Two-sided bounds on the detachment energies of SiH₂F⁻

SiH₂F⁻ has the mirror plane yz, with z pointing from Si to F and the SiH₂ bisector tilted by ω from −z towards +y. It has Si–H = 1.58 Å, Si–F = 1.72 Å, ∠HSiH = 90° and ω = 78°. Ĥ is the Coulomb Hamiltonian of 12 electrons (14 more are frozen) in 9 orbitals: 7a′² 8a′² 2a″² 9a′² 3a″² 10a′² of Hartree–Fock (RHF) in aug-cc-pVDZ, and the 3 virtual combinations closest to the STO-3G space. Its rounded integrals define a finite-basis problem, not the continuum one. Energies are in eV, with totals counted from E(RHF) = −389.571 Eh. The Fock levels are 7a′ −13.86 (57% on F), 8a′ −11.36 (91% on F), 2a″ −11.29 (93% on F), 9a′ −9.73, 3a″ −5.78 (69% on H), 10a′ −2.19 (81% on Si), 11a′ 15.92 (84% on Si), 4a″ 16.65 (68% on Si) and 12a′ 19.66 (60% on Si). Percentages are uncertified weights of orbitals on sets of like atoms and, below, of vectors in excitations i → a of the RHF determinant (only the largest are listed).

ψ is the lowest of 1292 ¹A′ states (in Cs). Bound the vertical detachment energies I₁ ≤ I₂ ≤ …, counted within each symmetry, to ²A′ and ²A″ states of SiH₂F in the same orbitals, with trial spaces of up to n + 1 holes and n particles (1h, 2h1p, …) and sharp floors under higher levels. Bounds are rounded outwards. Widths are taken from the printed bounds; other table entries, intermediate steps and diagnostics use unrounded values.

As exceptions, the intervals for I + ε and comparisons between bounds come from the printed numbers. In the tables, the Ritz value θ₁ is an upper bound, and so is rounded up.

A converged Temple bound fixes ψ's energy at −0.9261. Counted from there, Ritz values θ_j are upper bounds on I_j. Let W be the Gram matrix of their residuals, with W₁₁ = σ₁². Let β_m be level m + 1, rounded down after an untimed diagonalization and proved by a Cholesky factorization, so that I_(m+1) ≥ β_m. If θ_m < β_m, the eigenvalues of the m×m matrix θ_j δ_jk − W_jk/√((β_m − θ_j)(β_m − θ_k)) are lower bounds on I₁ to I_m (Lehmann; Temple for m = 1).

²A′ has 3048 states, beginning with 95% 10a′ hole, 85% 9a′ hole, 85% 8a′ hole and 84% 10a′² → 11a′, and β₁ = 8.50, β₂ = 9.58 and β₃ = 11.28. The bare 10a′ hole has θ = 2.187 + 0.926, and 28% of its variance is from 2h1p terms; its largest part is 9.1% 9a′ 3a″ 10a′ → 4a″ 12a′. At 3h2p, θ₁ = 1.810, θ₂ = 8.605, W₁₁ = 2.164, W₂₂ = 4.567 and |W₁₂| = 0.02950. Temple gives I₁ ≥ 1.810 − 2.164/(8.50 − 1.810) ≈ 1.48. For m = 2 the diagonal is 1.810 − 2.164/7.770 = 1.53 and 8.605 − 4.567/0.975 = 3.92, and the coupling 0.02950/√(7.770×0.975) = 0.0107, so I₁ ≥ 1.53 and I₂ ≥ 3.92.
space | size | ms | θ₁ | σ₁ | I₁ ≥ (m = 1) | I₁ ≥ (m = 2) | I₁ ≥ (m = 3) | I₂ without β₁ | I₃ without β₂
1h | 4 | 17 | 3.12 | 6.26 | −4.16 | – | – | ≤ 10.66 | ≤ 12.29
2h1p | 60 | 17 | 2.62 | 5.53 | −2.59 | −97.78 | −22.18 | [−1.77, 9.33] | [−0.90, 10.44]
3h2p | 408 | 23 | 1.82 | 1.47 | 1.48 | 1.53 | 1.58 | [6.42, 8.61] | [6.95, 9.70]
4h3p | 1312 | 190 | 1.786 | 0.898 | 1.665 | 1.681 | 1.700 | [8.24, 8.52] | [9.13, 9.61]
5h4p | 2388 | 1100 | 1.7746 | 0.135 | 1.7718 | 1.7722 | 1.7726 | [8.489, 8.509] | [9.554, 9.590]
6h5p | 2940 | 1800 | 1.7744 | 0.0561 | 1.7739 | 1.7739 | 1.7740 | [8.5070, 8.5083] | [9.5866, 9.5889]
At 3h2p, m = 3 is 1.4 times as tight as Temple.

²A″ has 3000 states, beginning with 93% 3a″ hole, 87% 2a″ hole, 78% 10a′² → 4a″ and 79% 3a″ 10a′ → 11a′, and β₁ = 9.53, β₂ = 12.52 and β₃ = 13.11. The bare 3a″ hole has θ = 5.785 + 0.926, and 37% of its variance is from 2h1p terms; its largest part is 7.3% 9a′ 3a″ → 12a′. At 3h2p, Temple gives I₁ ≥ 5.218 − 1.675²/(9.53 − 5.218) ≈ 4.56.
space | size | ms | θ₁ | σ₁ | I₁ ≥ (m = 1) | I₁ ≥ (m = 2) | I₁ ≥ (m = 3) | I₂ without β₁
1h | 2 | 11 | 6.72 | 6.22 | −7.04 | −230 | – | [0.23, 12.22]
2h1p | 54 | 16 | 5.92 | 5.22 | −1.62 | −2.50 | – | [1.79, 10.39]
3h2p | 396 | 22 | 5.22 | 1.68 | 4.56 | 4.82 | −141 | [7.90, 9.64]
4h3p | 1292 | 180 | 5.175 | 0.759 | 5.041 | 5.095 | 5.101 | [9.32, 9.56]
5h4p | 2358 | 1000 | 5.1664 | 0.166 | 5.1600 | 5.1626 | 5.1629 | [9.523, 9.540]
6h5p | 2898 | 1900 | 5.1661 | 0.0377 | 5.1657 | 5.1659 | 5.1659 | [9.5377, 9.5389]
At 5h4p, m = 3 is 1.8 times as tight as Temple. At 3h2p, m = 3 is 220 times looser than Temple.

The best bounds, including those from β, compare with Koopmans' theorem (ε is the Fock level, as rounded) as follows, for the distinct tabulated levels enclosed to within 2 eV:
state | largest part | I | width/I | Koopmans' −ε | I + ε
1 ²A′ | 95% 10a′ hole | [1.7740, 1.7744] | 0.023% | 2.19 | [−0.4160, −0.4156]
1 ²A″ | 93% 3a″ hole | [5.1659, 5.1661] | 0.0039% | 5.78 | [−0.6141, −0.6139]
2 ²A′ | 85% 9a′ hole | [8.5070, 8.5083] | 0.015% | 9.73 | [−1.2230, −1.2217]
2 ²A″ | 87% 2a″ hole | [9.5377, 9.5389] | 0.013% | 11.29 | [−1.7523, −1.7511]
3 ²A′ | 85% 8a′ hole | [9.5866, 9.5889] | 0.024% | 11.36 | [−1.7734, −1.7711]